Density-matrix bounds for 1,2,3-triazine (C₃H₃N₃) as the C1–H1 bond stretches, (10e, 9o)

The model geometry is planar C2v, with these bond lengths in Å: C1–C2, C1–C3 1.39; C2–N1, C3–N3 1.33; N1–N2, N2–N3 1.29; C1–H1 1.08; C2–H2, C3–H3 1.08. Angles: C3–C1–C2 115°, N1–C2–C1 121°, H2–C2–C1 123°. From there C1–H1 is set to r = 0.9, 1.08, 1.3, 1.6, 1.8, 2.2 and 2.7 Å, the pieces moving rigidly. At each point H is the Coulomb Hamiltonian of 10 electrons in the 9 natural orbitals of a ¹A₁ CASSCF/6-31G solution, with 16 inner orbitals (9 a₁, 7 b₂) kept full. This finite model is defined by its integrals in double precision, and its lower bounds say nothing about the continuum.

Orbitals at 1.08 Å (C2v labels; main atomic weights):
1 (a₁): mixed; N2 2s 40%, N2 2p 30%, N1/N3 2p 17%
2 (a₁): σ(C1–H1); H1 1s 42%, C1 2p 40%
3 (b₁): π(C–C, C–N, N–N); C2/C3 2p 37%, N1/N3 2p 30%, C1 2p 20%
4 (a₂): π(C–N); N1/N3 2p 57%, C2/C3 2p 43%
5 (b₁): π(C–C, N–N); N2 2p 38%, C1 2p 28%, N1/N3 2p 20%
6 (b₁): π*(N–N); N2 2p 40%, N1/N3 2p 26%, C1 2p 26%
7 (a₂): π*(C–N); C2/C3 2p 57%, N1/N3 2p 43%
8 (b₁): π*(C–C, C–N); C2/C3 2p 41%, C1 2p 26%, N1/N3 2p 24%
9 (a₁): σ*(C1–H1); H1 1s 55%, C1 2p 24%

E(r) is H's lowest singlet eigenvalue, in millihartree (mEh) from −278.454 hartree. The correlation energy will mean its depth below the restricted Hartree–Fock solution of H that is reached from Φ, the closed-shell determinant of these orbitals with most weight in that state. How do the lower bounds hold up along this path, and do MP2 or coupled cluster fall below them?

Energy bounds are rounded outwards (lower ones down, upper ones up), and MP2, CCSD and CCSD(T) energies towards E. The bounds' gaps, and the percentages that follow, come from the printed numbers.

⟨H⟩ is linear in the one- and two-electron density matrices (the moments), so its minimum under conditions that every state obeys is a lower bound, here certified in interval arithmetic. The minimizing moments are called the optimum. With annihilators a, occupations n = a†a and their total N, ⟨B†B⟩ ≥ 0 for any linear combination B of monomials aa (D), a†a† (Q) or a†a (G). For aaa (T1) or a†aa (T2), the three-electron terms cancel in ⟨B†B + BB†⟩ ≥ 0. The moments are spin-invariant, and obey the sum rules ⟨X(N − 10)⟩ = ⟨XS_z⟩ = 0 for X = 1 or a†a.

Full CI gives the trial state Ψ (¹A₁), which is numerically exact, so the gaps below are the lower bounds' own slack.
r | natural occupations | weight of Φ | correlation energy | E ≤
0.9 Å | 1.99 1.99 1.95 1.89 1.88 0.13 0.11 0.05 0.01 | 0.86 | 111 | −81.034
1.08 Å | 1.99 1.98 1.95 1.89 1.88 0.13 0.11 0.05 0.02 | 0.86 | 116 | −115.668
1.3 Å | 1.99 1.96 1.95 1.89 1.88 0.13 0.11 0.05 0.04 | 0.85 | 124 | −97.066
1.6 Å | 1.99 1.95 1.92 1.89 1.88 0.13 0.11 0.08 0.05 | 0.83 | 137 | −47.364
1.8 Å | 1.99 1.95 1.89 1.88 1.86 0.14 0.13 0.11 0.05 | 0.80 | 149 | −16.581
2.2 Å | 1.99 1.95 1.89 1.87 1.68 0.32 0.13 0.11 0.05 | 0.72 | 182 | 26.609
2.7 Å | 1.99 1.95 1.89 1.87 1.41 0.60 0.14 0.11 0.05 | 0.60 | 232 | 49.991

Lower bounds, with each gap as a share of the correlation energy:
r | DQ | DQG | DQG+T1 | DQG+T1+T2
0.9 Å | −864 (705%) | −100.58 (18%) | −87.00 (5.4%) | −81.881 (0.76%)
1.08 Å | −1097 (846%) | −136.1 (18%) | −122.08 (5.5%) | −116.573 (0.78%)
1.3 Å | −1233 (916%) | −118.7 (17%) | −104.40 (5.9%) | −98.081 (0.82%)
1.6 Å | −1285 (903%) | −71.2 (17%) | −56.57 (6.7%) | −48.605 (0.91%)
1.8 Å | −1276 (845%) | −42.2 (17%) | −27.24 (7.2%) | −18.010 (0.96%)
2.2 Å | −1189 (668%) | −2.5 (16%) | 13.62 (7.1%) | 24.818 (0.98%)
2.7 Å | −1120 (504%) | 19.8 (13%) | 36.21 (5.9%) | 48.038 (0.84%)
mean seconds | 0.1 | 0.2 | 0.4 | 3.6

Next is the DQG optimum, uncertified. An eigenvalue is the least value of a condition's mean square over B with coefficients of norm 1 (– if above −10⁻⁵).
r | DQG gap | largest difference from Ψ's occupations | T1 eigenvalue | T2 eigenvalue | gap closed by T1
0.9 Å | 19.546 | 0.015 | −0.017 | −0.024 | 69%
1.08 Å | 20.432 | 0.015 | −0.017 | −0.025 | 69%
1.3 Å | 21.634 | 0.016 | −0.018 | −0.027 | 66%
1.6 Å | 23.836 | 0.017 | −0.020 | −0.030 | 61%
1.8 Å | 25.619 | 0.016 | −0.022 | −0.031 | 58%
2.2 Å | 29.109 | 0.024 | −0.024 | −0.035 | 55%
2.7 Å | 30.191 | 0.026 | −0.027 | −0.040 | 54%

At 1.08 Å, Ψ has the leading weights |222220000⟩ 0.855, |222111100⟩ 0.034, |222202000⟩ 0.027 (digits are occupations of that point's natural orbitals, in order). The DQG optimum violates T1, for example on orbitals 3 [π(C–C, C–N, N–N)], 4 [π(C–N)], 5 [π(C–C, N–N)], 6 [π*(N–N)] and 7 [π*(C–N)]. Take B₁ = a₅↑a₄↑a₃↑ and B₂ = a₇↑a₆↑a₃↑ (braces are anticommutators).
rounded mean of | Ψ | DQG
{B₁†, B₁} = n₃↑n₄↑n₅↑ + (1−n₃↑)(1−n₄↑)(1−n₅↑) = 1 − n₃↑ − n₄↑ − n₅↑ + n₃↑n₄↑ + n₃↑n₅↑ + n₄↑n₅↑ | 0.874 | 0.886
{B₂†, B₂} = n₃↑n₆↑n₇↑ + (1−n₃↑)(1−n₆↑)(1−n₇↑) | 0.015 | 0.003
{B₁†, B₂} = [n₃↑ + (1−n₃↑)]a†₄↑a†₅↑a₇↑a₆↑ = a†₄↑a†₅↑a₇↑a₆↑ | −0.076 | −0.093
In the last column the cross term's size exceeds the Cauchy–Schwarz limit √(0.886×0.003) = 0.052. For B = B₁ + 7B₂, ⟨B†B + BB†⟩ = 0.886 + 49×0.003 − 14×0.093 = −0.269, against 0.545 in Ψ. Alone, this 2×2 block gives E ≥ −135.9, closing 1.0% of the gap.

That optimum also violates T2, for example on orbitals 3 [π(C–C, C–N, N–N)], 5 [π(C–C, N–N)] and 7 [π*(C–N)]. For B = a†₅↓a₇↑a₃↑, {B†, B} = n₃↑(1−n₅↓)n₇↑ + (1−n₃↑)n₅↓(1−n₇↑) = n₅↓ − n₃↑n₅↓ + n₃↑n₇↑ − n₅↓n₇↑ has the mean 0.010 in Ψ, but −0.006 in that optimum. Alone, this inequality gives E ≥ −135.9, closing 1.0% of the gap.

At 2.7 Å, where the DQG gap is largest in mEh, Ψ has the leading weights |222220000⟩ 0.597, |222202000⟩ 0.250, |221120110⟩ 0.023. The DQG optimum violates T1, for example on orbitals 5 [σ(C1–H1)] and 6 [σ*(C1–H1)]. For B = a₆↓a₆↑a₅↑, {B†, B} = n₅↑n₆↑n₆↓ + (1−n₅↑)(1−n₆↑)(1−n₆↓) = 1 − n₅↑ − n₆↑ − n₆↓ + n₅↑n₆↑ + n₅↑n₆↓ + n₆↑n₆↓ has the mean 0.001 in Ψ, but −0.005 in that optimum. Alone, this inequality gives E ≥ 20.0, closing 0.7% of the gap.

That optimum also violates T2, for example on orbitals 4 [π(C–C, N–N)], 8 [π*(C–N)] and 9 [π*(C–C, C–N, N–N)]. Take B₁ = a†₉↓a₈↑a₄↑ and B₂ = a†₈↓a₉↑a₄↑.
rounded mean of | Ψ | DQG
{B₁†, B₁} = n₄↑n₈↑(1−n₉↓) + (1−n₄↑)(1−n₈↑)n₉↓ = n₉↓ + n₄↑n₈↑ − n₄↑n₉↓ − n₈↑n₉↓ | 0.032 | 0.024
{B₂†, B₂} = n₄↑(1−n₈↓)n₉↑ + (1−n₄↑)n₈↓(1−n₉↑) | 0.012 | −0.001
{B₁†, B₂} = −[n₄↑ + (1−n₄↑)]a†₈↑a†₈↓a₉↓a₉↑ = −a†₈↑a†₈↓a₉↓a₉↑ | −0.009 | −0.014
The last column's −0.001 for B₂ is already impossible, and the cross term makes it worse. For B = B₁ + 2B₂, ⟨B†B + BB†⟩ = 0.024 − 4×0.001 − 4×0.014 = −0.036, against 0.044 in Ψ. Alone, this 2×2 block gives E ≥ 20.0, closing 0.7% of the gap.

MP2, CCSD (iterated from the CISD amplitudes) and CCSD(T) are floating-point values for the same H, on the restricted Hartree–Fock solution that Φ relaxes to. A ? means that the printed bounds do not decide. Unmarked values lie above E.
r | HOMO–LUMO gap (hartree) | MP2 | CCSD | CCSD(T)
0.9 Å | 0.54 | −35.8 | −80.24 | −81.30 ?
1.08 Å | 0.54 | −68.6 | −114.81 | −115.91 ?
1.3 Å | 0.54 | −46.9 | −96.11 | −97.28 ?
1.6 Å | 0.54 | 9.3 | −46.23 | −47.524 ?
1.8 Å | 0.54 | 46.2 | −15.25 | −16.697 ?
2.2 Å | 0.40 | 105.7 | 28.60 | 26.529 ?
2.7 Å | 0.28 | 149.9 | 52.8 | 49.16 ?
None of the values shown falls below a lower bound.

One point's lower bound and another's upper bound enclose E(2.7 Å) − E(1.08 Å), which the trial energies put at 165.659.
conditions | at least | at most | width over that
DQG | 19.8 − (−115.668) = 135.468 | 49.991 − (−136.1) = 186.091 | 31%
DQG+T1 | 36.21 − (−115.668) = 151.878 | 49.991 − (−122.08) = 172.071 | 12%
DQG+T1+T2 | 48.038 − (−115.668) = 163.706 | 49.991 − (−116.573) = 166.564 | 1.7%
DQG+T1 proves that 1.08 Å is the lowest of these points in this orbital space, whereas DQG cannot rule out 1.3 Å.